Sharing the kinetic energy among the terms of the potential −0.25/√r + r⁴

In the continuum in three dimensions, H = −∇² + V(r) (ħ = 1, mass ½), with V(r) = −0.25/√r + r⁴. Bound the lowest level E for ℓ = 1 and ℓ = 3 by splitting H into two one-term problems. Errors, in brackets, are relative to the kinetic energy.

Bounds are rounded outwards (lower ones down, upper ones up), and the scaled levels ε are rounded down. Errors come from the printed numbers.

Give each term a share x of T = −∇². The lowest level of a sum is at least the sum of the lowest levels, which by scaling are 0.25^(4/3) ε/x^(1/3) for −0.25/√r and x^(2/3) ε for r⁴. Each ε is the level for coefficients of unit size. It depends on λ, where the centrifugal term is (λ² − ¼)/r². Validated node counts bound ε from below. The best shares make ⟨T⟩ equal in the pieces' own ground states. Next, λ²/r² can have its own shares y, so that a piece's kinetic part is proportional to x(−d²/dr² − 1/(4r²)) + yλ²/r², and its own λ is λ√(y/x). The best y make the pieces agree on ⟨1/r²⟩ too. Moments are uncertified, as is a piece's slack, which is its energy in the true state minus its lowest level. Errors are measured from the middle of the true level's interval.

For ℓ = 1, λ = 1.5, and the true level has 6.86107 < E < 6.86108, ⟨T⟩ ≈ 4.76 and ⟨1/r²⟩ ≈ 1.19. With ε = −0.286611 and 7.10844, equal shares give −0.057 + 4.478, or E ≥ 4.42 (51%), and ⟨T⟩ ≈ 0.0379 and 5.97. Shares 0.0133 and 0.9867 give −0.19051 + 7.04527, or E ≥ 6.8547 (0.13%), with ⟨T⟩ ≈ 4.77 and 4.76, and ⟨1/r²⟩ ≈ 1.50 and 1.18. With both kinds of share:
term | x | y | own λ | ε | level | ⟨1/r²⟩
−0.25/√r | 0.0053 | 0.0191 | 2.8475 | −0.206437 | −0.18647 | 1.19
r⁴ | 0.9947 | 0.9809 | 1.4896 | 7.07152 | 7.04651 | 1.19
This sums to E ≥ 6.8600 (0.023%), so y removes 83% of the error. The radial function r exp(−½(r/b)²) has ⟨H⟩ ≈ 2.5/b² − 0.213076/√b + 8.75b⁴. At b = 0.721 that is 4.8092 − 0.2509 + 2.3646, so E ≤ 6.923 (1.3%). The radial function r exp(−½(r/b)^2.4) has ⟨H⟩ ≈ 3.536055/b² − 0.229604/√b + 4.26048b⁴. At b = 0.862 that is 4.75888 − 0.24730 + 2.35227, so E ≤ 6.8639 (0.059%).

For ℓ = 3, λ = 3.5, and the true level has 14.707774 < E < 14.707775, ⟨T⟩ ≈ 9.97 and ⟨1/r²⟩ ≈ 0.607. With ε = −0.184006 and 14.9234, equal shares give −0.037 + 9.401, or E ≥ 9.36 (54%), and ⟨T⟩ ≈ 0.0243 and 12.5. Shares 0.00549 and 0.99451 give −0.16427 + 14.86873, or E ≥ 14.7044 (0.034%), with ⟨T⟩ ≈ 9.97 and 9.97, and ⟨1/r²⟩ ≈ 0.692 and 0.606. With both kinds of share:
term | x | y | own λ | ε | level | ⟨1/r²⟩
−0.25/√r | 0.0018 | 0.00665 | 6.7273 | −0.125087 | −0.161948 | 0.607
r⁴ | 0.9982 | 0.99335 | 3.4915 | 14.8873 | 14.869430 | 0.607
This sums to E ≥ 14.70748 (0.0030%), so y removes 91% of the error. The radial function r³ exp(−½(r/b)^2.4) has ⟨H⟩ ≈ 6.8974/b² − 0.196737/√b + 10.35466b⁴. At b = 0.832 that is 9.96412 − 0.21569 + 4.96168, so E ≤ 14.7102 (0.024%).